A waveguide of width 2 with three bulges

x | 0 | 2 | 3 | 9 | 12 | 13 | 14 | 16 | 17 | 23 | 26
ceiling | 2 | 2 | 3 | 5 | 3 | 3 | 3 | 3 | 2 | 4 | 3
floor | 0 | 1 | 2 | 1 | 0 | 1 | 0 | 0 | 0 | 1 | 1

Two hard walls run straight between these heights, and level beyond them. Bound the eigenvalues λₙ of −∇² below the continuum.

Bounds are rounded outwards (lower ones down, upper ones up), and all levels with the potential V are rounded down. Gaps and percentages come from the printed numbers, and those over 300% keep two significant digits.

The continuum's edge is π²/4 = 2.467401. A cross-section of width w costs at least V = π²/w², so the lowest level of −f″ + Vf is a lower bound. Trial states f(x) times the local transverse ground state instead see W = V + (π²(a² + ab + b²)/3 + (a − b)²/4)/w², where a and b are the floor's and ceiling's slopes. So every level of −f″ + Wf is an upper bound (Born–Huang).

x | w | a, b | Ww²
0 to 2 | 2 to 1 | 1/2, 0 | 13π²/12 + 1/16 = 10.75
2 to 3 | 1 | 1, 1 | 2π² = 19.74
3 to 9 | 1 to 4 | −1/6, 1/3 | 37π²/36 + 1/16 = 10.21
9 to 12 | 4 to 3 | −1/3, −2/3 | 34π²/27 + 1/36 = 12.46
12 to 13 | 3 to 2 | 1, 0 | 4π²/3 + 1/4 = 13.41
13 to 14 | 2 to 3 | −1, 0 | 4π²/3 + 1/4 = 13.41
14 to 16 | 3 | 0, 0 | π² = 9.870
16 to 17 | 3 to 2 | 0, −1 | 4π²/3 + 1/4 = 13.41
17 to 23 | 2 to 3 | 1/6, 1/3 | 115π²/108 + 1/144 = 10.52
23 to 26 | 3 to 2 | 0, −1/3 | 28π²/27 + 1/36 = 10.26

At the energy edge − κ², the solution that decays on the left starts with f′/f = κ. By Sturm, a level lies lower exactly if f has a node or ends with f′/f < −κ. In unit steps, integrate with each step's least V at κ = 1.3, and with its largest W at κ = 1.1. The integration carries unrounded values.

to x | w there | least V | f′/f | largest W | f′/f
1 | 3/2 | 2.467 | 1.300 | 4.780 | 1.854
2 | 1 | 4.386 | 1.884 | 10.755 | 3.079
3 | 1 | 9.870 | 3.012 | 19.739 | 4.3
4 | 3/2 | 4.386 | 1.919 | 10.206 | 2.994
5 | 2 | 2.467 | 1.338 | 4.536 | 1.835
6 | 5/2 | 1.579 | 0.957 | 2.552 | 1.194
7 | 3 | 1.097 | 0.667 | 1.633 | 0.741
8 | 7/2 | 0.806 | 0.419 | 1.134 | 0.345
9 | 4 | 0.617 | 0.173 | 0.833 | −0.108
10 | 11/3 | 0.617 | 0.002 | 0.926 | −0.547
11 | 10/3 | 0.734 | −0.041 | 1.121 | −1.618
12 | 3 | 0.888 | 0.068 | 1.384 | node
13 | 2 | 1.097 | 0.337 | 3.352 | –
14 | 3 | 1.097 | 0.479 | 3.352 | –
15 | 3 | 1.097 | 0.536 | 1.097 | –
16 | 3 | 1.097 | 0.555 | 1.097 | –
17 | 2 | 1.097 | 0.562 | 3.352 | –
18 | 13/6 | 2.102 | 1.075 | 2.629 | –
19 | 7/3 | 1.813 | 1.025 | 2.240 | –
20 | 5/2 | 1.579 | 0.916 | 1.932 | –
21 | 8/3 | 1.388 | 0.808 | 1.683 | –
22 | 17/6 | 1.229 | 0.705 | 1.479 | –
23 | 3 | 1.097 | 0.607 | 1.310 | –
24 | 8/3 | 1.097 | 0.578 | 1.443 | –
25 | 7/3 | 1.388 | 0.734 | 1.885 | –
26 | 2 | 1.813 | 0.975 | 2.566 | –

The first ends above −1.3 with no node, so no level is below 0.7774. The second has a node, so λ₁ ≤ 1.258. These and finer steps give these levels, where with V only the first is a bound:

step | levels with V | with W
1 | 0.8515, 1.213, 1.360, 1.462, 1.794, 1.901, 2.220, 2.4111 | 1.208, 1.662, 1.897, 1.950, 2.236
1/4 | 0.9184, 1.371, 1.429, 1.556, 1.934, 2.066, 2.361 | 1.098, 1.559, 1.673, 1.771, 2.109, 2.4303
1/32 | 0.9403, 1.419, 1.452, 1.588, 1.969, 2.129, 2.4023 | 1.071, 1.533, 1.621, 1.731, 2.075, 2.357

Cutting off a lead 1.5 widths down with a Robin wall of coefficient κ leaves a tail that costs at least its threshold minus κ². So λₙ is at least the smaller of that and the cut region's n-th level, which finite elements bound by Lehmann–Goerisch. The same functions, with tails that decay at the rate κ, give upper bounds. Binding is the edge minus the upper bound.

n | κ | lower | upper | binding/edge | gap/binding
1 | 1.196 | 1.03549 | 1.03550 | 58.0% | 0.00070%
2 | 0.9773 | 1.51200 | 1.51201 | 38.7% | 0.0010%
3 | 0.9645 | 1.53677 | 1.53680 | 37.7% | 0.0032%
4 | 0.8924 | 1.67083 | 1.67084 | 32.3% | 0.0013%
5 | 0.6474 | 2.04817 | 2.04819 | 17.0% | 0.0048%
6 | 0.5127 | 2.20440 | 2.20443 | 10.7% | 0.011%
7 | 0.09 | 2.459289 | 2.459295 | 0.33% | 0.074%

Neumann cuts at x = 0 and 26 leave level 8 at or above 2.714, so exactly seven levels lie below the edge. Of the binding energies of the first seven, in steps of 1/32, V gives 107%, 110%, 109%, 110%, 119%, 129% and 800%, and W gives 98%, 98%, 91%, 92%, 94%, 42% and nothing.